A Peierls distortion of the Hubbard model on a chain with triangles and four sites per cell at n = 1

Spin-½ electrons move on an infinite one-dimensional lattice with sites A, B, C and D in each cell. Each cell's bonds, with the far end's cell offset in brackets, are of four types:
  α: A–B, A–D
  β: A–C, C–A(1)
  γ: B–D
  δ: C–C(1)
Coordination numbers are 4 for A and C, and 2 for B and D.

  H = −Σ_bonds t T_ij + Σ_sites U d_i,

with T_ij = Σ_σ (c†_iσ c_jσ + h.c.), n_i = n_i↑ + n_i↓ and d_i = n_i↑ n_i↓. Here t = 1 and U = 4. There is n = 1 electron per site, and e is the ground-state energy per site. A static distortion multiplies t by 1 + u on A–C, and by 1 − u on C–A(1), at an elastic cost Ku² per site, with |u| ≤ 1. For which K does the minimum of Φ = e(u) + Ku² provably lie at u ≠ 0, and where?

Bounds on e, Φ and |u| are rounded outwards (lower ones down, upper ones up), and the limits on K down. Gaps come from the printed numbers.

Lower bounds come from Anderson's argument. In a symmetry-averaged state equivalent terms have equal means, so one cell of H − μ Σ n_i has the same mean as any cluster operator h with the same total coefficient for each type of term. That mean is at least the lowest level of h over all particle numbers, or the sum of these if several clusters share h. The equivalent sites are B ~ D. At u ≠ 0 only the symmetries that keep the distortion count, so some types split. The coefficients are optimized on the sites C0 A1 B1 C1 (I) and A0 B0 C0 D0 (II), and then on A0 B0 C0 D0 A1 B1 C1 D1, there with T_ij and S_i·S_j allowed on further pairs (S_i the spin at i), in 8 s a point. Sites are named by position, so B1 is site B of cell 1. Upper bounds are from matrix-product states of bond dimension up to 56. The gap between the two is given relative to the energy 0.684 that the undistorted trial state gains over uncorrelated sites, filled at random so as to minimize just the on-site terms. These have energy 0.

At u = 0, with sites numbered from 1 as listed, the coefficients on four sites, at μ = 2.85, round to
  h on I = −0.09 T_23 − 1.74(T_12 + T_24)/2 − T_14 + 1.57 d_2 + 0.31 d_3 + 4.08(d_1 + d_4)/2 − 1.12 n_2 − 0.12 n_3 − 2.95(n_1 + n_4)/2.
  h on II = −1.91(T_12 + T_14)/2 − 0.26 T_13 − T_24 + 2.43 d_1 + 7.69(d_2 + d_4)/2 − 0.08 d_3 − 1.73 n_1 − 5.58(n_2 + n_4)/2 + 0.1 n_3.
With 0, 1, 2, … electrons the lowest levels are about 0.00, −3.20, −5.88, −6.031, −6.028, −5.78, −5.30, −3.99, −2.42 on I; 0.00, −4.46, −8.06, −8.763, −8.762, −8.758, −8.22, −6.44, −4.38 on II. The proved minima give e ≥ [−6.0313 − 8.7627 + 2.85 × 4]/4 ≥ −0.849. A separate certificate, not shown, has less rounded coefficients, and its own minima over all particle numbers give −0.848.

At u = 0.5, the coefficients on four sites, at μ = 2.93, round to
  h on I = −0.02 T_23 − 1.14 T_24 − 0.5 T_12 − T_14 + 1.23 d_2 − 0.01 d_3 − 0.01 d_1 + 4.16 d_4 − 1.13 n_2 + 0.01 n_3 − 0.38 n_1 − 2.71 n_4.
  h on II = −1.98(T_12 + T_14)/2 − 0.36 T_13 − T_24 + 2.77 d_1 + 8.01(d_2 + d_4)/2 − 0.15 d_3 − 1.8 n_1 − 5.87(n_2 + n_4)/2 + 0.16 n_3.
The levels are about 0.00, −3.69, −6.15, −6.210, −6.204, −6.198, −6.09, −5.31, −3.05 on I; 0.00, −4.63, −8.37, −9.172, −9.168, −9.168, −8.49, −6.46, −4.39 on II. The proved minima give e ≥ [−6.2096 − 9.1719 + 2.93 × 4]/4 ≥ −0.916. A separate certificate with less rounded coefficients gives −0.913.

The table's other lower bounds, including all those on 8 sites, come from separate certificates that are not shown. Unless stated otherwise, what follows uses the better lower bound in each row.
u | lower bound, 4 sites | lower bound, 8 sites | upper bound | gap
0 | −0.848 | −0.764 | −0.684 | 12%
0.1 | −0.848 | −0.766 | – | –
0.2 | −0.850 | −0.772 | −0.710 | 9.1%
0.3 | −0.864 | −0.792 | −0.734 | 8.5%
0.4 | −0.886 | −0.819 | −0.762 | 8.3%
0.5 | −0.913 | −0.850 | −0.792 | 8.5%
0.6 | −0.945 | −0.884 | −0.826 | 8.5%
0.8 | −1.020 | −0.958 | −0.900 | 8.5%
1 | −1.107 | −1.038 | – | –

The lattice distorts if some trial state has Φ below the lower bound at u = 0:
  u = 0.2: −0.710 is too high
  u = 0.3: −0.734 is too high
  u = 0.4: −0.762 is too high
  u = 0.5: (−0.764 + 0.792)/0.5² proves it for K < 0.112
  u = 0.6: (−0.764 + 0.826)/0.6² proves it for K < 0.172
  u = 0.8: (−0.764 + 0.900)/0.8² proves it for K < 0.212
So u ≠ 0 for every K < 0.212. The bound from four sites would reach K < 0.081. If the trial energy at u = 0 were exact, the limit would be 0.650.

A symmetry reverses u, and e is concave in u since H is linear in it. So between grid points e lies above the chords of the lower bounds. At K = 0.17 the best trial state has Φ ≤ −0.900 + 0.17 × 0.8² ≤ −0.791.
range of u | slope of the chord | Φ is at least | verdict
0 to 0.1 | −0.02 | −0.765 | excluded
0.1 to 0.2 | −0.06 | −0.766 | excluded
0.2 to 0.3 | −0.2 | −0.777 | excluded
0.3 to 0.4 | −0.27 | −0.792 | possible
0.4 to 0.5 | −0.31 | −0.808 | possible
0.5 to 0.6 | −0.34 | −0.823 | possible
0.6 to 0.8 | −0.37 | −0.850 | possible
0.8 to 1 | −0.4 | −0.868 | possible
Solving for the crossings, and rounding outwards, leaves 0.39 ≤ |u| ≤ 1.

At K = 0.12, u = 0.8 gives Φ ≤ −0.823, which leaves 0.51 ≤ |u| ≤ 1. At K = 0.3, u = 0.6 gives Φ ≤ −0.718, which leaves every u. At K = 1, u = 0 gives Φ ≤ −0.684, which leaves |u| ≤ 0.35.